Temple's bound for H₅⁴⁺ as a piece of the face-centred cubic lattice

Nuclei 1–5, each of charge 1, are fixed at (0,0,0), (0,2,0), (1,0,1), (1,1,0) and (2,1,1), in units of 2.5/√2. An electron in ℝ³, at distances r₁, …, r₅ from them, has H = −½Δ − 1/r₁ − … − 1/r₅ in atomic units. We enclose its ground energy E from a trial function's mean ⟨H⟩ and variance σ².

Bounds are rounded outwards (lower ones down, upper ones up), and gaps come from the printed numbers. Each basis's ⟨H⟩ and Eckart's numerator are rounded up, and ρ and Eckart's denominator down.

The point group is C₁, and no two sites are equivalent. The distances, which the sums use unrounded, are
site | to 1 | to 2 | to 3 | to 4 | to 5 | others' charge/distance, summed | ⟨H⟩ in its 1s orbital
1 | 0 | 3.54 | 2.5 | 2.5 | 4.33 | 1.31 | −1.79
2 | 3.54 | 0 | 4.33 | 2.5 | 4.33 | 1.14 | −1.63
3 | 2.5 | 4.33 | 0 | 2.5 | 2.5 | 1.43 | −1.90
4 | 2.5 | 2.5 | 2.5 | 0 | 2.5 | 1.60 | −2.06
5 | 4.33 | 4.33 | 2.5 | 2.5 | 0 | 1.26 | −1.74

If ρ is at most the next level, then ⟨(H−E)(H−ρ)⟩ ≥ 0, so E ≥ ⟨H⟩ − σ²/(ρ − ⟨H⟩) once ⟨H⟩ < ρ. Birman–Schwinger with N Sturmian shells on each of the 5 sites and a bounded tail certifies these floors under the first three levels:
N | lowest | second | third | time
2 | −2.83 | −2.74 | −2.73 | 60 ms
4 | −2.26 | −1.91 | −1.89 | 0.1 s
6 | −2.23 | −1.83 | −1.80 | 0.5 s
8 | −2.22 | −1.81 | −1.78 | 2.7 s
9 | −2.213 | −1.807 | −1.773 | 8.0 s
So take ρ = −1.81.

As a first trial function u, add up
4e^(−r₁²);
2e^(−r₂²);
e^(−0.12r₃²) + 6e^(−r₃²);
3e^(−0.12r₄²) + 10e^(−r₄²);
3e^(−r₅²).
With T = −½Δ and V = T − H, normalized u has ⟨T⟩ = 0.424, ⟨V⟩ = 2.507, ‖Tu‖² = 0.750, 2⟨Tu,Vu⟩ = 3.195 and ⟨V²⟩ = 7.274. So ⟨H⟩ is in [−2.083, −2.082] and σ² = ‖Hu‖² − ⟨H⟩² ≈ 0.750 − 3.195 + 7.274 − 4.338, from unrounded integrals, is at most 0.492, which gives E ≥ −2.083 − 0.492/0.272 ≥ −3.90.

Now give each site Gaussians with exponents 0.025×2.5ʲ, j = 0–31 for s, 1–10 for p, 1–6 for d and 2–4 for f; the interval integrals take 24 s. Temple uses the Ritz vector, and Lehmann's bound is Temple's maximized over the basis, which grows in j or in angular momentum, whichever gives the smaller σ². The split is the percentage of σ² within 0.12 of a site, from 0.12 to 1.2, and beyond 1.2 (uncertified).
basis | size | ⟨H⟩ | σ² ≤ | split | Temple | Lehmann | its gap/(−E)
s, j≤3 | 20 | −2.126 | 0.400 | 35/52/13 | −3.40 | −3.29 | 53%
s, j≤6 | 35 | −2.173 | 0.272 | 72/19/9 | −2.93 | −2.82 | 29%
s, j≤10 | 55 | −2.175 | 0.0974 | 47/26/27 | −2.45 | −2.41 | 11%
sp, j≤10 | 205 | −2.207 | 0.0439 | 93/4/3 | −2.32 | −2.32 | 5.1%
sp, j≤15 | 230 | −2.2073 | 0.00745 | 59/24/17 | −2.227 | −2.225 | 0.80%
sp, j≤20 | 255 | −2.20739 | 0.00356 | 15/49/36 | −2.2164 | −2.2148 | 0.34%
spd, j≤20 | 405 | −2.20807 | 0.000817 | 57/28/15 | −2.2102 | −2.2098 | 0.078%
spd, j≤25 | 430 | −2.208074 | 0.000445 | 21/51/28 | −2.20920 | −2.20881 | 0.033%
spdf, j≤25 | 535 | −2.208106 | 9.58×10⁻⁵ | 56/26/18 | −2.20835 | −2.20829 | 0.0083%
spdf, j≤31 | 565 | −2.2081067 | 5.42×10⁻⁵ | 23/45/32 | −2.208243 | −2.208185 | 0.0035%
In the last row Temple's bound is 5.42×10⁻⁵/0.398 ≈ 0.00014 under ⟨H⟩, and beats the Sturmian floor −2.213.

Raising the top exponent from 238 to 23283 divides σ² by 5.9 and lifts Temple's bound by 0.093, while the unrounded ⟨H⟩ moves by 6×10⁻⁶. A missing cusp costs variance in proportion to (charge × ψ)² at the site. The best ψ has |ψ| = 0.20 at {1}, |ψ| = 0.089 at {2}, |ψ| = 0.29 at {3}, |ψ| = 0.46 at {4} and |ψ| = 0.16 at {5}, which, counting every site, predicts shares of 11%, 2%, 23%, 57% and 7%; within 0.12 of the sites, the row sp, j≤10 has 11%, 2%, 23%, 57% and 7%.

Leaving out some of the 565 functions moves the two unrounded bounds as follows:
left out | ⟨H⟩ rises by | Lehmann falls by
j>10 | 6.4×10⁻⁶ | 0.096
exponents up to 0.0625 | 3.8×10⁻⁷ | 3.2×10⁻⁶
p | 0.0012 | 0.015
d | 0.00049 | 0.0038
f | 3.2×10⁻⁵ | 0.00052
those on {1} | 0.0055 | 0.0089
those on {2} | 0.0012 | 0.0014
those on {3} | 0.012 | 0.0083
those on {4} | 0.031 | 0.037
those on {5} | 0.0038 | 0.0046

The second level's floor from N = 2, −2.74, is under E itself and can't serve as ρ. With ρ = −1.91 from N = 4, Temple's last gap would be 0.00018 in place of 0.00014. Lehmann's method with two levels under ρ = −1.78 gives E ≥ −2.208179. Its floor for the second level, with the second Ritz value, puts that level in [−1.7996, −1.7981], which is [0.4085, 0.4101] above E. By Eckart's inequality, at most (⟨H⟩ − E)/(ρ − E) ≤ 7.3×10⁻⁵/0.398 ≤ 0.00019 of the last Ritz vector's squared norm lies outside the true state. Altogether −2.208179 ≤ E ≤ −2.2081067.